Spectral gap of wires joined as a wheel with five spokes

The wires are AB, AD, AE, AF, BF, CD, DE of length 1; AC, BC, EF of length 2. The Hamiltonian is −d²/dx², with ψ continuous and outgoing slopes that add up to zero at each vertex, so λ₁ = 0. Bound the gap λ₂. How far does it rise when two vertices are merged?

Bounds are rounded outwards (lower ones down, upper ones up). Percentages and ratios come from the printed bounds.

No single cut disconnects the graph, so rearrangement compares it with a ring of the same length 13: λ₂ ≥ 4π²/169 ≥ 0.233.

From above, take ψ linear on each wire, with A = −1, B = −1, C = 7, D = 2, E = −3, F = −5.

wire | ℓ | ∫ψ′² | ∫ψ | ∫ψ²
AB | 1 | 0 | −1 | 1
AC | 2 | 32 | 6 | 86/3
AD | 1 | 9 | 1/2 | 1
AE | 1 | 4 | −2 | 13/3
AF | 1 | 16 | −3 | 31/3
BC | 2 | 32 | 6 | 86/3
BF | 1 | 16 | −3 | 31/3
CD | 1 | 25 | 9/2 | 67/3
DE | 1 | 25 | −1/2 | 7/3
EF | 2 | 2 | −8 | 98/3
all | 13 | 161 | −1/2 | 425/3

With its mean removed, λ₂ ≤ 161/(425/3 − (−1/2)²/13) = 25116/22097 ≤ 1.137.

On all such functions, ∫ψ′² − 1.11∫ψ² has the diagonal (2.28, 1.02, 0.15, 1.89, 1.02, 1.02) and the off-diagonals −1.185 for ℓ = 1 and −0.87 for ℓ = 2. Of its pivots 2.28, 0.404, −4.51, 3.29, 0.649, 0.149, one is negative, so these functions' gap exceeds 1.11. The rest of a general ψ vanishes at the vertices, adds its energy without a cross term, and costs at least π²/4. By Cauchy–Schwarz, 1/λ₂ ≤ 1/1.11 + 4/π², so λ₂ ≥ 0.7655. Dividing the wires into equal elements, the same two arguments give:

length | nodes | lower | upper | width/upper | time
1 | 9 | 0.871 | 0.956 | 8.9% | 2 ms
1/2 | 22 | 0.884 | 0.905 | 2.3% | 2 ms
1/4 | 48 | 0.8871 | 0.8922 | 0.57% | 4 ms
1/8 | 100 | 0.8877 | 0.8891 | 0.16% | 9 ms

On a wire of length ℓ, a solution of energy k² is fixed by its end values, which allows an exact count. The number of levels below k² is Σ⌊kℓ/π⌋ plus the number of negative Gaussian pivots of the vertex matrix with diagonal Σ cot kℓ and off-diagonals −1/sin kℓ.

Here every kℓ is below π, so only the pivots count.

k | pivots, A to F | count
0.94234 | 2.58, 0.537, −4.85, 3.39, 0.658, 0.00022 | 1
0.94235 | 2.58, 0.537, −4.85, 3.39, 0.658, −1.9×10⁻⁵ | 2

The count alone gives 0.888004 ≤ λ₂ ≤ 0.888024, and its lower bound is 3.8 times the first one.

Merging is one constraint, so the new gap lies between λ₂ and λ₃. The same count gives λ₃ ≤ 1.219, and is repeated for eight of the 15 pairs, starting where the trial ψ differs most.

merged | trial ψ at its vertices | new λ₂ ≥ | new λ₂ ≤ | change of midpoint
C with F | 7, −5 | 1.1231 | 1.1232 | +26%
A with C | −1, 7 | 1.1650 | 1.1651 | +31%
D with F | 2, −5 | 0.94712 | 0.94713 | +6.7%
D with E | 2, −3 | 1.0617 | 1.0618 | +20%
B with F | −1, −5 | 1.0148 | 1.0149 | +14%
B with D | −1, 2 | 0.88870 | 0.88871 | +0.08%
B with E | −1, −3 | 0.92238 | 0.92239 | +3.9%
A with B | −1, −1 | 0.89279 | 0.89280 | +0.54%

Among these, the largest rise is 31%, for A with C.